The Neumann gap of a polyomino of 25 squares

· · A · · · ·
· · B C · · ·
· · D E F G ·
· · H I J K L
M N O P Q · ·
R S T U V W ·
· · · X Y · ·

With ∂ψ/∂n = 0 on the boundary of these 25 unit squares, the continuum −∇² has λ₁ = 0. Bound λ₂. How good are the upper bounds from its area and moments?

Bounds are rounded outwards (lower ones down, upper ones up). Widths and ratios come from the printed bounds.

Let m be the mean of ψ on a square. Over adjacent pairs, Σ(m − m′)² ≤ ∫|∇ψ|², and the variance within the squares is at most ∫|∇ψ|²/π². Adding the variances between and within them gives 1/λ₂ ≤ 1/a + 1/π², where a is the gap of the squares' graph Laplacian.

Dropping BD, DH, FJ, GK, OP, PQ, RS, ST, TU, UV and XY leaves a tree. Join every pair of squares by its path. By Cauchy–Schwarz, 25/a is at most the largest total length of the paths through one link.

link | smaller side | sizes | each side's summed distances to it | total length
HI | HMNORST | 7, 18 | 15, 42 | 7×18 + 18×15 + 7×42 = 690
IJ | JKLQVWY | 7, 18 | 12, 45 | 7×18 + 18×12 + 7×45 = 657
HO | MNORST | 6, 19 | 9, 60 | 6×19 + 19×9 + 6×60 = 645
EI | ABCDEFG | 7, 18 | 10, 47 | 7×18 + 18×10 + 7×47 = 635
NO | MNRS | 4, 21 | 4, 80 | 4×21 + 21×4 + 4×80 = 488
JQ | QVWY | 4, 21 | 5, 66 | 4×21 + 21×5 + 4×66 = 453
QV | VWY | 3, 22 | 2, 87 | 3×22 + 22×2 + 3×87 = 371
CE | ABC | 3, 22 | 3, 69 | 3×22 + 22×3 + 3×69 = 339
IP | PUX | 3, 22 | 3, 58 | 3×22 + 22×3 + 3×58 = 306
MN | MR | 2, 23 | 1, 102 | 2×23 + 23×1 + 2×102 = 273
BC | AB | 2, 23 | 1, 91 | 2×23 + 23×1 + 2×91 = 251
PU | UX | 2, 23 | 1, 80 | 2×23 + 23×1 + 2×80 = 229
EF | FG | 2, 23 | 1, 72 | 2×23 + 23×1 + 2×72 = 213
JK | KL | 2, 23 | 1, 72 | 2×23 + 23×1 + 2×72 = 213
MR | R | 1, 24 | 0, 125 | 24 + 125 = 149
AB | A | 1, 24 | 0, 114 | 24 + 114 = 138
VW | W | 1, 24 | 0, 110 | 24 + 110 = 134
VY | Y | 1, 24 | 0, 110 | 24 + 110 = 134
NS | S | 1, 24 | 0, 104 | 24 + 104 = 128
UX | X | 1, 24 | 0, 103 | 24 + 103 = 127
FG | G | 1, 24 | 0, 95 | 24 + 95 = 119
KL | L | 1, 24 | 0, 95 | 24 + 95 = 119
OT | T | 1, 24 | 0, 87 | 24 + 87 = 111
DE | D | 1, 24 | 0, 74 | 24 + 74 = 98

So a ≥ 5/138 and λ₂ ≥ 0.0360. The full Laplacian has the diagonal (1, 3, 2, 3, 4, 3, 2, 3, 4, 4, 3, 1, 2, 3, 4, 4, 3, 2, 3, 3, 4, 4, 1, 2, 2). With 0.188 taken off it, the pivots are 0.812, 1.58, 1.18, 1.84, 1.68, 2.22, 1.36, 1.71, 1.36, 1.16, −0.820, 2.03, 1.81, 2.26, 3.45, 3.96, 2.96, 1.11, 0.835, 0.705, 1.92, 3.09, 0.489, 1.19, 0.0018. Only K's is negative, so a > 0.188 and λ₂ ≥ 0.184. From above, try a bilinear ψ with these corner values:

  ·   ·  24  24   ·   ·   ·   ·
  ·   ·  22  21  18   ·   ·   ·
  ·   ·  16  16  15  15  15   ·
  ·   ·   7   8  10  13  15  17
−23 −20  −8  −2   2   7  16  17
−23 −21 −15  −9  −6  −6  −9   ·
−23 −22 −17 −12 −11 −10  −9   ·
  ·   ·   · −13 −12 −12   ·   ·

Summed from A to Y, ∫|∇ψ|² = (40 + 184 + 124 + 436 + 264 + 96 + 16 + 1036 + 544 + 394 + 268 + 16 + 40 + 618 + 510 + 412 + 724 + 16 + 196 + 220 + 124 + 124 + 46 + 12 + 16)/6 = 3238/3, ∫ψ² = (18652 + 12748 + 11086 + 5188 + 5532 + 6366 + 7576 + 568 + 1000 + 2500 + 5974 + 9514 + 17050 + 9516 + 2856 + 712 + 376 + 17830 + 12754 + 6430 + 3310 + 2512 + 2620 + 5190 + 4564)/36 = 43106/9 and ∫ψ = −1. Without its mean, ψ gives λ₂ ≤ 0.226. On triangles of diameter h, Crouzeix–Raviart elements with Liu's correction, and conforming linear ones, give these lower and upper bounds:

h | edges | lower | upper | width/upper | time
1 | 165 | 0.196 | 0.227 | 14% | 30 ms
1/2 | 630 | 0.204 | 0.217 | 6.0% | 40 ms
1/4 | 2460 | 0.2083 | 0.2128 | 2.1% | 70 ms
1/8 | 9720 | 0.2096 | 0.2114 | 0.85% | 0.5 s (also bounding λ₃ to λ₆)

From the picture's lower left corner, the centroid is (171/50, 151/50), the variances of x and y are 17977/7500 and 19297/7500, and their covariance is 101/625. So 2x + 3y, less its mean, gives λ₂ ≤ 0.375, which is 1.8 times the table's 0.2114. The disc of equal area (Szegő–Weinberger) gives 1.8412²π/25 ≤ 0.427, or 2.0 times.